The C4–C5 π bond order in the 2,2′-bithiophene radical cation from density matrices under an energy cap

The 2,2′-bithiophene radical cation, C₈H₆S₂⁺, has the SMILES c1csc(-c2cccs2)c1 when neutral, whose order numbers its heavy atoms. It is held planar, with these (y, z) in Å and their images under (y, z) → (−y, −z): C1 (0.81, 2.89), C2 (−0.57, 3.08), S3 (−1.43, 1.64), C4 (0.01, 0.70), C6 (−1.15, −1.55). Hydrogens lie on the outer bisectors, with C–H = 1.09 Å. Ĥ is the Coulomb Hamiltonian of 7 of its 11 valence π electrons (78 electrons in all are frozen) in 8 orbitals: π₃² π₄² π₅² π₆¹ of Hartree–Fock (ROHF) in 6-31G, and the 4 virtual π combinations closest to the STO-3G space. Its rounded integrals define a finite-basis problem, not the continuum one. Energies are in mEh, with totals counted from E(ROHF) = −1100.959 Eh. The spin-averaged Fock levels are π₃ −544 (20% each on C4 and C5), π₄ −536 (24% each on S3 and S9), π₅ −528 (22% each on S3 and S9), π₆ −336 (17% each on C2 and C8), π₇ −43 (18% each on C2 and C8), π₈ 78 (18% each on C2 and C8), π₉ 154 (23% each on C1 and C7) and π₁₀ 204 (19% each on C10 and C6). Percentages are uncertified weights of orbitals on atoms and, below, of vectors in excitations i → a of the ROHF determinant (only the largest are listed).

ψ is the lowest of 1176 ²Bg states (in C₂h), and A is the C4–C5 π bond order, ½(u†v + v†u) summed over spin, for their atomic p_x orbitals u and v. Operators are projected on these states. Atomic orbitals are the valence STO-3G functions, projected on all valence π orbitals, inactive ones included, and Löwdin-orthogonalized. Enclose ⟨A⟩ in ψ by semidefinite programs over the 580 elements of the spin-averaged one- and two-electron density matrices, given the electron number N, the spin S and an upper bound U on the energy. Only the mean of S² is imposed, which is weaker than working in the state of largest S_z. Bounds are rounded outwards. Widths are taken from the printed bounds; other table entries, intermediate steps and diagnostics use unrounded values.

The one-electron matrix of A has the rounded eigenvalues −0.464, 0 (×6), 0.302, and the frozen electrons add 0.325. Filling the unrounded ones from either end with 4 up spins and 3 down spins gives A₋ = −0.61 ≤ A ≤ A₊ = 0.93. Shell by shell, ROHF gives 0.3246 (frozen electrons) + 2×0.1984 (π₃) + 2×0.0022 (π₅) − 0.1576 (π₆) ≈ 0.568. Every state has ⟨O†O⟩ ≥ 0 for O ~ aa (D), a†a† (Q) and a†a (G), and ⟨O†O + OO†⟩ ≥ 0 for aaa (T1) and a†aa (T2). For O ~ a†a that keep its spin and spatial symmetry, the eigenstate ψ also obeys 12 Brillouin equations ⟨[Ĥ, O]⟩ = 0 (B) and, being the lowest, stability, ⟨[O†, [Ĥ, O]]⟩ ≥ 0 (St). So ⟨A⟩ lies between the extremes of A over all density matrices that pass these tests and have ⟨Ĥ⟩ ≤ U; no gap is needed. With U = −48.47, from full CI, verified dual solutions give these intervals, whose widths are in units of 0.00641, the distance from ROHF's 0.56829 to the uncertified true 0.57470:
conditions | largest block | seconds | energy ≥ | ⟨A⟩ | width
D and occupations ≤ 2 | 20 | 0.29 | −1347 | [−0.61, 0.93] | 240
DQ | 20 | 0.38 | −545 | [−0.36, 0.93] | 200
DQG | 32 | 0.73 | −68 | [0.39, 0.71] | 50
DQG + B | 32 | 0.71 | −68 | [0.44, 0.65] | 33
DQG + T1 + T2 | 256 | 24 | −52.4 | [0.50, 0.64] | 22
DQG + T1 + T2 + B | 256 | 22 | −52.4 | [0.537, 0.602] | 10

B removes 34% of the DQG width. It cannot raise the energy bound, since the relaxed set is closed under orbital rotations. T1 and T2 take the distance from that bound to U from 19.53 to 3.93, for which a square-root law predicts a width of 0.32×√(3.93/19.53) ≈ 0.14; it is 0.14. Keeping occupations between 0 and 2, DQG + B gives [0.25, 0.72] without D, [0.35, 0.67] without Q and [−0.33, 0.91] without G.

On states of this N and S, with the squares O†O sorted by O's spin, the DQG certificates read, with rounded multipliers, A − 0.39 ⪰ 0.00556(U − Ĥ) + squares, whose mean in ψ includes 38% from singlet G, 20% from triplet G and 18% from singlet D; and 0.71 − A ⪰ 0.00320(U − Ĥ) + squares, whose mean in ψ includes 37% from singlet G, 26% from triplet G and 19% from triplet D. DQG's extreme one-electron density matrices (uncertified) differ most in:
element | of A | at the minimum | in ψ | at the maximum
π₃–π₇ | 0.132 | −0.178 | −0.020 | 0.188
π₆–π₈ | 0.146 | −0.083 | 0.049 | 0.187
π₆ | −0.158 | 1.170 | 0.992 | 0.940
π₆–π₁₀ | 0.164 | −0.078 | 0.012 | 0.112
The minimum has |⟨[Ĥ, O]⟩| = 89 for the rotation of π₃ into π₇, and a violated doublet T2 condition, led by a†(π₆) a(π₄) a(π₇). The maximum has |⟨[Ĥ, O]⟩| = 140 for the rotation of π₃ into π₇, and a violated doublet T2 condition, led by a†(π₄) a(π₃) a(π₆).

Looser caps give these intervals, beside the extremes over genuine states under the same cap:
cap U | all ²Bg states (uncertified) | DQG | DQG + B | DQG + B + St
none | – | [−0.61, 0.93] | [−0.61, 0.93] | [−0.60, 0.93]
0 (ROHF) | [0.32, 0.77] | [0.19, 0.81] | [0.27, 0.72] | [0.27, 0.72]
−46.2 (CISD) | [0.52, 0.62] | [0.38, 0.72] | [0.43, 0.65] | [0.43, 0.65]
−48.47 (full CI) | [0.5714, 0.5779] | [0.39, 0.71] | [0.44, 0.65] | [0.44, 0.65]

Every interval contains the ROHF value, 0.5683, so the direction of the correlation shift is not decided.